The equation of state of the Hubbard model on the frustrated diamond chain

Spin-½ electrons move on an infinite one-dimensional lattice with sites A, B and C in each cell. Each cell's bonds, with the far end's cell offset in brackets, are of two types:
  α (sides): A–B, A–C, B–A(1), C–A(1), with t = 1
  β (short diagonals): B–C, with t = −1
Coordination numbers are 4 for A, and 3 for B and C.

  H = −Σ_bonds t T_ij + Σ_sites U d_i,

with T_ij = Σ_σ (c†_iσ c_jσ + h.c.), n_i = n_i↑ + n_i↓ and d_i = n_i↑ n_i↓. Here U = 16. Let e(n) be the ground-state energy per site at n electrons per site. What do bounds on it prove about the chemical potential, the charge gap at n = 1/3 and phase separation?

Bounds are rounded outwards (lower ones down, upper ones up), the lines' intercepts down and trial values Φ up; a tiny safety margin can shift even round values. Percentages come from the printed numbers.

Lower bounds come from Anderson's argument. In a symmetry-averaged state equivalent terms have equal means, so one cell of H − μ Σ n_i has the same mean as any cluster operator h with the same total coefficient for each type of term. That mean is at least the lowest level of h over all particle numbers. The equivalent sites are B ~ C. The coefficients are optimized on the sites A0 B0 C0 A1, and then on A0 B0 C0 A1 B1 C1 A2 B2, there with T_ij and S_i·S_j allowed on further pairs (S_i the spin at i), in 36 s a point. Sites are named by position, so B1 is site B of cell 1. Upper bounds are from matrix-product states of bond dimension up to 56. The gap between the two is given relative to the energy that the upper bound gains over uncorrelated sites, filled at random so as to minimize just the on-site terms.

At n = 1/3, with sites numbered from 1 as listed, the coefficients on four sites, at μ = −1.31, round to
  h = −4(T_12 + T_13 + T_24 + T_34)/4 + T_23 + 16(d_1 + d_4)/2 + 32(d_2 + d_3)/2 + 1.31(n_1 + n_4)/2 + 2.62(n_2 + n_3)/2.
With 0, 1, 2, … electrons the lowest levels are about 0.00, −0.682, −0.685, 0.28, 2.79, 11.33, 20.37, 37.15, 55.86. The proved minimum gives e ≥ [−0.6850 − 1.31]/3 = −0.6650. A separate certificate, not shown, has less rounded coefficients, and its own minimum over all particle numbers gives −0.6646.

The table's other lower bounds, including all those on 8 sites, come from separate certificates that are not shown. Unless stated otherwise, what follows uses the better lower bound in each row. Each certificate holds at every density, as a line of slope μ below e(n).
n | lower bound, 4 sites | lower bound, 8 sites | upper bound | uncorrelated sites | gap | the better bound's line
1/6 | −0.3954 | −0.3741 | −0.3594 | 0 | 4.1% | −0.0608 − 1.88n
1/3 | −0.6646 | −0.6043 | −0.5744 | 0 | 5.2% | −0.319 − 0.856n
2/3 | −0.8623 | −0.8222 | −0.8007 | 0 | 2.7% | −0.8882 + 0.099n
1 | −0.3131 | −0.2051 | −0.2037 | 0 | 0.69% | −8.3861 + 8.181n
4/3 | 4.2274 | 4.3036 | 4.3332 | 5.3333 | 3.0% | −15.4604 + 14.823n
5/3 | 9.6748 | 9.7417 | 9.7765 | 10.6667 | 3.9% | −19.65 + 17.635n
11/6 | 12.7712 | 12.7919 | 12.8081 | 13.3333 | 3.1% | −21.761 + 18.847n
Exactly, e(0) = 0 and e(2) = 16.

Since e is convex, its slopes on either side of n lie between those of any chords to a lower and a higher density. The best chords give:
  n = 1/6: μ ≥ (−0.3741 − 0)/(1/6) ≥ −2.25 and μ ≤ (−0.5744 + 0.3741)/(1/6) ≤ −1.20
  n = 1/3: μ ≥ (−0.6043 + 0.3594)/(1/6) ≥ −1.47 and μ ≤ (−0.8007 + 0.6043)/(1/3) ≤ −0.58
  n = 2/3: μ ≥ (−0.8222 + 0.5744)/(1/3) ≥ −0.75 and μ ≤ (−0.2037 + 0.8222)/(1/3) ≤ 1.86
  n = 1: μ ≥ (−0.2051 + 0.8007)/(1/3) ≥ 1.78 and μ ≤ (4.3332 + 0.2051)/(1/3) ≤ 13.62
  n = 4/3: μ ≥ (4.3036 + 0.2037)/(1/3) ≥ 13.52 and μ ≤ (9.7765 − 4.3036)/(1/3) ≤ 16.42
  n = 5/3: μ ≥ (9.7417 − 4.3332)/(1/3) ≥ 16.22 and μ ≤ (12.8081 − 9.7417)/(1/6) ≤ 18.40
  n = 11/6: μ ≥ (12.7919 − 9.7765)/(1/6) ≥ 18.09 and μ ≤ (16 − 12.7919)/(1/6) ≤ 19.25
The charge gap at n = 1/3, the jump of the slope, is at most −0.58 + 1.47 = 0.89. Chords cannot show that it is positive.

If two densities coexist, e is linear between them. That rules out these pairs, and any that enclose them:
  0 and 1/3: mixed with weights 1/2 and 1/2, they have energy at least −0.3022, but e(1/6) ≤ −0.3594;
  1/6 and 2/3: mixed with weights 2/3 and 1/3, they have energy at least −0.5235, but e(1/3) ≤ −0.5744;
  1/3 and 1: mixed with weights 1/2 and 1/2, they have energy at least −0.4047, but e(2/3) ≤ −0.8007;
  2/3 and 4/3: mixed with weights 1/2 and 1/2, they have energy at least 1.7407, but e(1) ≤ −0.2037;
  1 and 5/3: mixed with weights 1/2 and 1/2, they have energy at least 4.7683, but e(4/3) ≤ 4.3332;
  4/3 and 11/6: mixed with weights 1/3 and 2/3, they have energy at least 9.9624, but e(5/3) ≤ 9.7765;
  5/3 and 2: mixed with weights 1/2 and 1/2, they have energy at least 12.8708, but e(11/6) ≤ 12.8081.

At a given μ the density minimizes e − μn. A line a + sn and a trial value Φ of e − μn then require a + (s − μ)n ≤ Φ.
  At μ = 2.5 the state with n = 1 reaches −2.7037, so n ≥ (−2.7037 + 0.8882)/(0.099 − 2.5) ≥ 0.75 and n ≤ (−2.7037 + 8.3861)/(8.181 − 2.5) ≤ 1.01.
  At μ = 6.5 the state with n = 1 reaches −6.7037, so n ≥ (−6.7037 + 0.8882)/(0.099 − 6.5) ≥ 0.90 and n ≤ (−6.7037 + 8.3861)/(8.181 − 6.5) ≤ 1.01.
  At μ = 10.5 the state with n = 1 reaches −10.7037, so n ≥ (−10.7037 + 8.3861)/(8.181 − 10.5) ≥ 0.99 and n ≤ (−10.7037 + 15.4604)/(14.823 − 10.5) ≤ 1.11.
  At μ = 14.5 the state with n = 4/3 reaches −15.0001, so n ≥ (−15.0001 + 8.3861)/(8.181 − 14.5) ≥ 1.04 and n ≤ (−15.0001 + 15.4604)/(14.823 − 14.5) ≤ 1.43.